The scattering length of the finite-range potential (1 − r)³/r in the s wave, bounded by its Born series

In the continuum in three dimensions, H = −∇² + g v(r) (ħ = 1, mass ½), with v(r) = (1 − r)³/r for r < 1 and v = 0 beyond. At zero energy and ℓ = 0 the radial function R approaches 1 − a/r. How tightly do N Born terms confine a at g = 80 and g = −5.1, and what changes with ℓ = 1?

Bounds are rounded outwards (lower ones down, upper ones up), as is the limit on the eigenvalues x, but coefficients in formulas go to the nearest. Percentages, except shares of μ, come from the printed numbers.

Expand R = Σ(−g)ⁿfₙ from the free solution f₀ = 1. Later orders are bounded and solve −fₙ₊₁″ − 2fₙ₊₁′/r = v fₙ with fₙ₊₁′(1) = −fₙ₊₁(1). Then a = m₀g − m₁g² + m₂g³ − …, with mₙ = fₙ₊₁(1).

v f₀ = 1/r − 3 + 3r − r²
f₁ = 1/4 − r/2 + r²/2 − r³/4 + r⁴/20
m₀ = 1/20 = 0.05
v f₁ = 1/(4r) − 5/4 + 11r/4 − 7r²/2 + 14r³/5 − 7r⁴/5 + 2r⁵/5 − r⁶/20
f₂ = 743/16800 − r/8 + 5r²/24 − 11r³/48 + 7r⁴/40 − 7r⁵/75 + r⁶/30 − r⁷/140 + r⁸/1440
m₁ = 1/144 ≈ 0.006944444
v f₂ = 743/(16800r) − 1443/5600 + 12029r/16800 − 7131r²/5600 + 129r³/80 − 1817r⁴/1200 + 427r⁵/400 − 787r⁶/1400 + 10859r⁷/50400 − 191r⁸/3360 + 31r⁹/3360 − r¹⁰/1440
f₃ = 2029/285120 − 743r/33600 + 481r²/11200 − 12029r³/201600 + 7131r⁴/112000 − 43r⁵/800 + 1817r⁶/50400 − 61r⁷/3200 + 787r⁸/100800 − 10859r⁹/4536000 + 191r¹⁰/369600 − 31r¹¹/443520 + r¹²/224640
m₂ = 152161/144144000 ≈ 0.001055618
m₃ = 57119/350064000, m₄ ≈ 0.00002531302, m₅ ≈ 3.930266×10⁻⁶, m₆ ≈ 6.103612×10⁻⁷

These are moments of a positive measure μ on the eigenvalues x of the Birman–Schwinger kernel K = √v (−∇²)⁻¹ √v, and a = ∫ g dμ/(1 + gx). Here Tr K = 1/4 = 0.25 and Tr K² = 109/4200 ≈ 0.025952, which exceeds each x², so 0 < x < 1/6.2. For g > −6.2, Jensen's inequality for dμ shows that (g/20)/(1 + 5g/36) is below a for repulsion and above it for attraction. For x dμ it gives a ≤ g/20 − (g²/144)/(1 + 0.152009g). For (1 − 6.2x)dμ, whose mean is (m₁ − 6.2m₂)/(m₀ − 6.2m₁) ≈ 0.0575443, it gives a ≥ 0.0107963g/(1 + 0.0575443g) + 0.0392037g/(1 + 5g/31). With m₀m₂ − m₁² ≈ 4.5556×10⁻⁶, m₀m₃ − m₁m₂ ≈ 8.2768×10⁻⁷ and m₁m₃ − m₂² ≈ 1.8777×10⁻⁸, the two-point Gauss rule sharpens the first formula to (g/20 + 0.00213983g²)/(1 + 0.181685g + 0.00412174g²). Decimals are shown rounded, while these formulas, the Born sums and the bounds use unrounded ones. The tables use such rules for N moments, fixing nodes at the ends of the range as needed (Radau, Lobatto), and gaps are relative to a as found by direct integration.

At g = 80 the series diverges, its radius being below m₀/m₁ ≈ 7.200:
N | Born sum | lower | upper | gap
1 | 4.000 | 0.287 | 4.00 | 844%
2 | −40.44 | 0.330 | 0.804 | 108%
3 | 500.0 | 0.379 | 0.623 | 55%
4 | −6183 | 0.422 | 0.562 | 32%
5 | 76760 | 0.424 | 0.453 | 6.6%
6 | −953500 | 0.4385 | 0.451 | 2.8%
7 | 1.185×10⁷ | 0.4387 | 0.44069 | 0.45%
Direct integration (uncertified) gives 0.44010, so the upper bound has 87% of the slack at N = 4. The hard sphere's a ≤ 1 beats the upper bound up to N = 1.

At g = −5.1 the sector has no bound state, since 5.1 < 6.2:
N | Born sum | lower | upper | gap
1 | −0.2550 | −1.44 | −0.25 | 108%
2 | −0.4356 | −1.28 | −0.87 | 37%
3 | −0.5757 | −1.205 | −1.058 | 13%
4 | −0.6860 | −1.164 | −1.1037 | 5.5%
5 | −0.7734 | −1.1139 | −1.10580 | 0.73%
6 | −0.8425 | −1.10657 | −1.1059520 | 0.056%
7 | −0.8973 | −1.105972 | −1.10595549 | 0.0015%
Direct integration (uncertified) gives −1.10595561, so the four-term sum misses by 38% and the Gauss rule by 0.20%.

With ℓ = 1, R approaches r − a/r², R/r = Σ(−g)ⁿfₙ, f₀ = 1 and −fₙ₊₁″ − 4fₙ₊₁′/r = v fₙ with fₙ₊₁′(1) = −3fₙ₊₁(1):
v f₀ = 1/r − 3 + 3r − r²
f₁ = 1/12 − r/4 + 3r²/10 − r³/6 + r⁴/28
m₀ = 1/420 ≈ 0.002380952
v f₁ = 1/(12r) − 1/2 + 13r/10 − 19r²/10 + 59r³/35 − 127r⁴/140 + 23r⁵/84 − r⁶/28
f₂ = 481/117600 − r/48 + r²/20 − 13r³/180 + 19r⁴/280 − 59r⁵/1400 + 127r⁶/7560 − 23r⁷/5880 + r⁸/2464
m₁ = 1/23760 ≈ 0.00004208754
v f₂ = 481/(117600r) − 3893/117600 + 4891r/39200 − 101893r²/352800 + 51r³/112 − 269r⁴/525 + 15839r⁵/37800 − 10963r⁶/44100 + 406243r⁷/3880800 − 13855r⁸/465696 + 1327r⁹/258720 − r¹⁰/2464
f₃ = 7289/46103904 − 481r/470400 + 3893r²/1176000 − 4891r³/705600 + 101893r⁴/9878400 − 51r⁵/4480 + 269r⁶/28350 − 15839r⁷/2646000 + 10963r⁸/3880800 − 406243r⁹/419126400 + 2771r¹⁰/12108096 − 1327r¹¹/39842880 + r¹²/443520
m₂ = 66361/63567504000 ≈ 1.043945×10⁻⁶
m₃ ≈ 2.888849×10⁻⁸
Now Tr K = 1/12 ≈ 0.083333 and Tr K² = 109/88200 ≈ 0.0012358, so 0 < x < 1/28. For g > −28, 0.00171632g/(1 + 29189g/2730000) + 0.000664628g/(1 + g/28) ≤ a ≤ g/420 − (g²/23760)/(1 + 66361g/2675400). At g = 80 that is 0.0877 ≤ a ≤ 0.1003, around the integrated 0.0930, a gap of 14% instead of 55%. The Gauss rule (g/420 + 0.0000407365g²)/(1 + 0.0347861g + 0.000176449g²) gives a ≥ 0.0918. Numerically, the largest x is 1/33.47 instead of 1/6.439, and its share of μ 43% instead of 87%.